Two proposed lower bounds for three attracting masses, 2, 7 and 7

In the 3D continuum (ħ = 1), three particles with masses 2, 7 and 7 have
H = p₁²/4 + p₂²/14 + p₃²/14 − 1/r₁₂ − 3/r₁₃ − 5/r₂₃.
E is the bottom of the spectrum at zero total momentum, with no exchange symmetry imposed.
Test these claims.
(a) The local energy of exp(−7r₁₂/9 − 7r₁₃/3 − 35r₂₃/4) is at least its value for a large triangle, where the 1/r terms vanish and no cosine exceeds 1: E ≥ (−7/9 − 7 − 175/4 − 98/27 − 35/9 − 35/3)/4.
(b) The local energy of exp(−14r₁₂/9 − 14r₁₃/3 − 35r₂₃/2) is −1855/36 − (98/27)·cos θ₁ − (35/9)·cos θ₂ − (35/3)·cos θ₃, with θᵢ the angle at i. A triangle's cosines sum to at most 3/2, at 60°, so E ≥ −1855/36 − (98/27 + 35/9 + 35/3)/2.

Final and intermediate bounds are rounded outwards (lower ones down, upper ones up) unless marked otherwise, with their coefficients rounded in the safe direction. The gap comes from the printed bounds.

1. A trial state. Any state's mean energy bounds E from above. Put r₁₂ = x + y, r₁₃ = x + z, r₂₃ = y + z, with volume r₁₂r₁₃r₂₃ dx dy dz. For the weight exp(−αx − βy − γz), let Π = αβγ. In units of 1/Π³, the overlap (the integral of 1) is 2(α + β + γ)(αβ + αγ + βγ) − 4Π, and the integral of 1/r₁₂ is 2α²β² + (α + β + γ)Π. By parts, ψ = e^(−F) has ⟨p²⟩ = ⟨∇²F⟩/2. Take ψ = exp(−r₁₂/2 − r₁₃/2 − 5r₂₃/2).
ψ² has (α, β, γ) = (2, 6, 6), Π = 72 and overlap 2·14·60 − 4·72 = 1392. 1/r₁₂ gives 2·12² + 1008 = 1296, 1/r₁₃ gives 2·12² + 1008 = 1296 and 1/r₂₃ gives 2·36² + 1008 = 3600.
Then p₁² gives (1/2)·1296 + (1/2)·1296 = 1296, p₂² gives (1/2)·1296 + (5/2)·3600 = 9648 and p₃² gives (1/2)·1296 + (5/2)·3600 = 9648. The kinetic energy is (1/4)·1296 + (1/14)·9648 + (1/14)·9648 = 11916/7 and the net attraction is 1296 + 3·1296 + 5·3600 = 23184.
Multiplying the exponents by λ gives ⟨H⟩ ≤ 1.2230λ² − 16.655λ. At λ ≈ 6.809, E ≤ −16.655²/(4·1.2230) ≤ −56.70.

2. A bound that holds. Each of these momenta is conjugate to its pair's separation, and is squared using p₁ + p₂ + p₃ = 0:
k₁₂ = 0.9p₁ − p₂/10, k₁₂² = 0.9p₁² + p₂²/10 − 0.09p₃²
k₁₃ = 0.94p₁ − 0.06p₃, k₁₃² = 0.94p₁² − 0.0564p₂² + 0.06p₃²
k₂₃ = 0.54p₂ − 0.46p₃, k₂₃² = −0.2484p₁² + 0.54p₂² + 0.46p₃²
The kinetic energy is at least 0.0796k₁₂² + 0.227k₁₃² + 0.141k₂₃², term by term:
p₁²: 0.9·0.0796 + 0.94·0.227 − 0.2484·0.141 ≤ 1/4
p₂²: 0.1·0.0796 − 0.0564·0.227 + 0.54·0.141 ≤ 1/14
p₃²: −0.09·0.0796 + 0.06·0.227 + 0.46·0.141 ≤ 1/14
As ak² − g/r ≥ −g²/(4a), E ≥ −(1/0.0796 + 9/0.227 + 25/0.141)/4 ≥ −57.38.

3. The claims.
(a) comes to −17.68 (rounded down), and is false: the trial state lies at least 39.02 below it. Those exponents are half the cusp values, so −1/(2r₁₂) − 3/(2r₁₃) − 5/(2r₂₃) is left over and the local energy has no lower bound.
(b) comes to −61.12 (rounded up). That's true, as E ≥ −57.38, but the argument fails. With unequal weights the equilateral triangle isn't the worst: the cosine terms reach ((35/3)·(35/9)/(98/27) + (35/3)·(98/27)/(35/9) + (35/9)·(98/27)/(35/3))/2 ≈ 12.30, not 9.593.

Result: −57.38 ≤ E ≤ −56.70. The gap is 1.2% of the trial state's total binding, 56.70.